Bounds on the lowest ²Σ⁺ and ⁴Σ⁺ levels of three electrons on charges 3/2, 3/2, 3/2 and 1/2 (line, R = 1.5 bohr)

Three electrons move in the continuum around fixed point charges: X(1), X(2), X(3) and X(4) lie on a line in that order, with spacing R, where R = 1.5. In atomic units Ĥ = h₁ + h₂ + h₃ + 1/r₁₂ + 1/r₁₃ + 1/r₂₃, with h = −∇²/2 − (3/2)/r_X(1) − (3/2)/r_X(2) − (3/2)/r_X(3) − (1/2)/r_X(4). Energies omit the Coulomb energy among the centres, (3/4)/1.5 + 2·(9/4)/1.5 + (3/4)/3 + (9/4)/3 + (3/4)/4.5 ≈ 4.667. The point group is C∞v, of whose rotations about the z axis only multiples of 45° are used to sort the states. In each of the sectors ²Σ⁺ (totally symmetric) and ⁴Σ⁺, the levels are E₀ ≤ E₁ ≤ …, with each multiplet counted once. Enclose E₀.

Bounds are rounded outwards (lower ones and ρ down, upper ones up). Percentage gaps come from the printed numbers.

The simplest bound unites the centres. With the hydrogen-like g_A = −∇²/2 − 5/r_A, h = (3/10)g_X(1) + (3/10)g_X(2) + (3/10)g_X(3) + (1/10)g_X(4), so dropping the repulsion and filling each g's shells gives at least −28.125 for doublets (1s² 2s) and −18.75 for quartets (1s 2s 2p). The states of h below −0.626 are counted by the eigenvalues above 1 of its Birman–Schwinger kernel. Expanding that in 1540 Sturmians, with a bound on the rest, shows that eigenvalue number 28 is at most 0.986, so there are only 27: 9×σ + 5×π + 3×δ + φ. Gaussian orbitals |i⟩ approximate those, and 4×σ + 3×π + δ more allow for correlation. Bounds on their residuals prove h ≥ Σ eᵢ|i⟩⟨i| − 0.626(1 − P), where P projects on all 39. These are the main ones used below, with their radius about the centre of charge, their mean inverse distance from each kind of centre (which shows where they sit) and their e:

orbital | √⟨r²⟩ | ⟨1/r_X(1)⟩ | ⟨1/r_X(2)⟩ | ⟨1/r_X(3)⟩ | ⟨1/r_X(4)⟩ | e
1σ | 1.16 | 0.70 | 1.42 | 0.87 | 0.38 | −3.386
2σ | 1.69 | 0.93 | 0.72 | 1.10 | 0.47 | −2.759
3σ | 1.91 | 1.02 | 0.96 | 0.74 | 0.44 | −2.146
1π | 1.94 | 0.48 | 0.66 | 0.54 | 0.34 | −1.747
4σ | 2.7 | 0.39 | 0.46 | 0.55 | 0.38 | −1.392
5σ | 3.0 | 0.36 | 0.49 | 0.53 | 0.70 | −1.323
1δ | 3.0 | 0.34 | 0.40 | 0.36 | 0.28 | −1.055
6σ | 3.8 | 0.49 | 0.39 | 0.30 | 0.30 | −1.022
1φ | 4.4 | 0.24 | 0.26 | 0.25 | 0.22 | −0.684

Without repulsion a configuration has its bare energy, the sum of its e. Bazley's projection restores part of the repulsion: by Cauchy–Schwarz, 1/r₁₂ is at least the operator that is (Q r₁₂ Q)⁻¹ on a set Q of orbital pairs and 0 elsewhere. One use of it is to split Ĥ into pairs, as half the sum of hᵢ + hⱼ + 2/rᵢⱼ. Each term is then above −5.220 (³Σ⁺) as a triplet and −5.389 (¹Σ⁺) as a singlet. That gives (3/4)(−5.220 − 5.389) ≥ −7.957 for doublets, which have on average 3/2 pairs of each kind, and (3/2)(−5.220) ≥ −7.830 for quartets, whose three pairs are all triplets. With the three projected repulsions kept together, a state with an electron outside P is only known to lie above the other two electrons' bound plus that electron's −0.626. That is a ceiling on the bounds, at −6.003 − 0.626 = −6.629 for doublets and −5.663 − 0.626 = −6.289 for quartets. With all pairs in Q, the sectors with the lowest bounds are:

sector | lowest configuration | bare | configurations | E₀ ≥
²Σ⁺ | (1σ)² 2σ | −3.386 − 3.386 − 2.759 = −9.531 | 2105 | −7.676
²Π | (1σ)² 1π | −3.386 − 3.386 − 1.747 = −8.519 | 3176 | −6.801
²Δ | (1σ)² 1δ | −3.386 − 3.386 − 1.055 = −7.827 | 2461 | ceiling
²Φ | (1σ)² 1φ | −3.386 − 3.386 − 0.684 = −7.456 | 1762 | ceiling
²Σ⁻ | 1σ (1π)² | −3.386 − 1.747 − 1.747 = −6.880 | 1377 | ceiling
⁴Σ⁺ | 1σ 2σ 3σ | −3.386 − 2.759 − 2.146 = −8.291 | 872 | −6.869
⁴Π | 1σ 2σ 1π | −3.386 − 2.759 − 1.747 = −7.892 | 1492 | −6.505
⁴Δ | 1σ 2σ 1δ | −3.386 − 2.759 − 1.055 = −7.200 | 1132 | ceiling
⁴Σ⁻ | 1σ (1π)² | −3.386 − 1.747 − 1.747 = −6.880 | 755 | ceiling
⁴Φ | 1σ 2σ 1φ | −3.386 − 2.759 − 0.684 = −6.829 | 806 | ceiling

The next bare energies in ²Σ⁺ are (1σ)² 3σ at −8.918, 1σ (2σ)² at −8.904 and 1σ 2σ 3σ at −8.291. The next bare energies in ⁴Σ⁺ are 1σ 2σ 4σ at −7.537, 1σ 2σ 5σ at −7.468 and 1σ 2σ 6σ at −7.167. With Q limited to pairs of the lowest orbitals (41 s in all), the ceiling and the first two levels' bounds are:

orbitals | ²Σ⁺ ceiling | E₀ ≥ | E₁ ≥ | ⁴Σ⁺ ceiling | E₀ ≥ | E₁ ≥
2 | −6.697 | −8.218 | −7.849 | −6.328 | −7.849 | −7.095
3 | −6.675 | −7.773 | −7.442 | −6.308 | −7.075 | −7.006
5 | −6.670 | −7.767 | −7.437 | −6.308 | −7.075 | −7.006
7 | −6.661 | −7.745 | −7.324 | −6.301 | −6.932 | −6.698
12 | −6.659 | −7.737 | −7.315 | −6.300 | −6.926 | −6.596
18 | −6.654 | −7.730 | −7.308 | −6.298 | −6.916 | −6.396
27 | −6.653 | −7.726 | −7.304 | −6.297 | −6.912 | −6.364
33 | −6.640 | −7.702 | −7.278 | −6.292 | −6.879 | −6.351
39 | −6.629 | −7.676 | −7.255 | −6.289 | −6.869 | −6.341

For a normalized ψ of K symmetrized correlated Gaussians, λ = ⟨Ĥ⟩ is an upper bound and r = (Ĥ − λ)ψ is the residual. If λ < ρ ≤ E₁, then (Ĥ − E₀)(Ĥ − ρ) ≥ 0, which gives Temple's E₀ ≥ λ − ‖r‖²/(ρ − λ). Even with half its kinetic energy, h is certified to stay above −4.8. So with T the electrons' kinetic energy and any s > 0, Ĥ + c ≥ (T + s)/2 for c = 14.4 + s/2. Dividing the product by Ĥ + c discounts the residual's short wavelengths, and gives the weighted bound E₀ ≥ λ − μ(ρ + c)/(ρ − λ) for a certified μ ≥ 2⟨r|(T + s)⁻¹|r⟩. Both norms are rounded up far enough to cover the rounding of λ.

²Σ⁺ has ρ = −7.255, s = 2 and c = 15.4:

K | λ | ‖r‖² | μ | Temple's bound | weighted bound | seconds
4 | −7.356 | 5.03 | 0.305 | −57.2 | −31.953 | 0.4
8 | −7.479 | 4.47 | 0.212 | −27.5 | −15.188 | 0.8
16 | −7.543 | 3.52 | 0.112 | −19.8 | −10.711 | 1.8
32 | −7.586 | 2.33 | 0.0447 | −14.63 | −8.686 | 4.8
64 | −7.602 | 1.51 | 0.0154 | −11.96 | −7.964 | 16
128 | −7.607 | 0.858 | 0.00444 | −10.05 | −7.710 | 58
256 | −7.6088 | 0.463 | 0.00107 | −8.92 | −7.6335 | 230

In the last row ρ − λ = 0.3538, so the weighted bound subtracts 0.00107·8.145/0.3538 ≤ 0.0247.

⁴Σ⁺ has ρ = −6.341, s = 5 and c = 16.9:

K | λ | ‖r‖² | μ | Temple's bound | weighted bound | seconds
4 | −6.666 | 5.24 | 0.186 | −22.8 | −12.709 | 0.4
8 | −6.742 | 3.64 | 0.0941 | −15.82 | −9.220 | 0.9
16 | −6.794 | 3.19 | 0.0534 | −13.84 | −8.039 | 2.1
32 | −6.817 | 1.96 | 0.0205 | −10.94 | −7.272 | 6.0
64 | −6.826 | 1.22 | 0.00673 | −9.35 | −6.973 | 17
128 | −6.8297 | 0.605 | 0.00169 | −8.07 | −6.8663 | 60
256 | −6.83039 | 0.365 | 0.000424 | −7.577 | −6.83954 | 220

In the last row ρ − λ = 0.48939, so the weighted bound subtracts 0.000424·10.559/0.48939 ≤ 0.00915.

Here are the lower bounds together. In brackets is each one's gap to the best upper bound, relative to the ionization energy (the ion's ground energy, from a separate trial function, less this level's upper bound: −5.965 + 7.608 = 1.643 for ²Σ⁺) and the mean electron repulsion (1.369 for ⁴Σ⁺).

method | ²Σ⁺ | ⁴Σ⁺
united centres | −28.125 (1249%) | −18.75 (871%)
bare | −9.531 (117%) | −8.291 (107%)
pairs | −7.957 (21%) | −7.830 (73%)
Bazley, 39 orbitals | −7.676 (4.1%) | −6.869 (2.8%)
Temple | −8.92 (80%) | −7.577 (55%)
weighted | −7.6335 (1.5%) | −6.83954 (0.67%)
E₀ ∈ | [−7.6335, −7.6088] | [−6.83954, −6.83039]

⁴Σ⁺ − ²Σ⁺ is in [0.76926, 0.80311], and the first row whose bound on ⁴Σ⁺ proves that order is "Bazley, 39 orbitals". Adding at least 4.666 for the centres puts ²Σ⁺ above −2.968, at least 0.407 above separated centres with one 1s electron on a charge 3/2, one 1s electron on another charge 3/2 and one 1s electron on another charge 3/2 (−9/8 − 9/8 − 9/8 = −3.375). Adding at least 4.666 for the centres puts ⁴Σ⁺ above −2.174, at least 1.201 above separated centres with one 1s electron on a charge 3/2, one 1s electron on another charge 3/2 and one 1s electron on another charge 3/2. The lowest doublet is ²Σ⁺, as the same methods give ²Π ≥ −6.801 and at least −6.629 in every other sector. The lowest quartet is ⁴Σ⁺, as the same methods give ⁴Π ≥ −6.505 and at least −6.289 in every other sector. The last trial functions have these means, which are not bounds (Σ runs over the electrons or their pairs, and equivalent centres are averaged):

state | kinetic energy | r₁₂ | Σ1/rᵢⱼ | Σ1/r_X(1) | Σ1/r_X(2) | Σ1/r_X(3) | Σ1/r_X(4)
²Σ⁺ | 3.505 | 2.23 | 1.711 | 2.441 | 3.007 | 2.682 | 1.260
⁴Σ⁺ | 4.378 | 2.63 | 1.369 | 2.524 | 2.872 | 2.537 | 1.359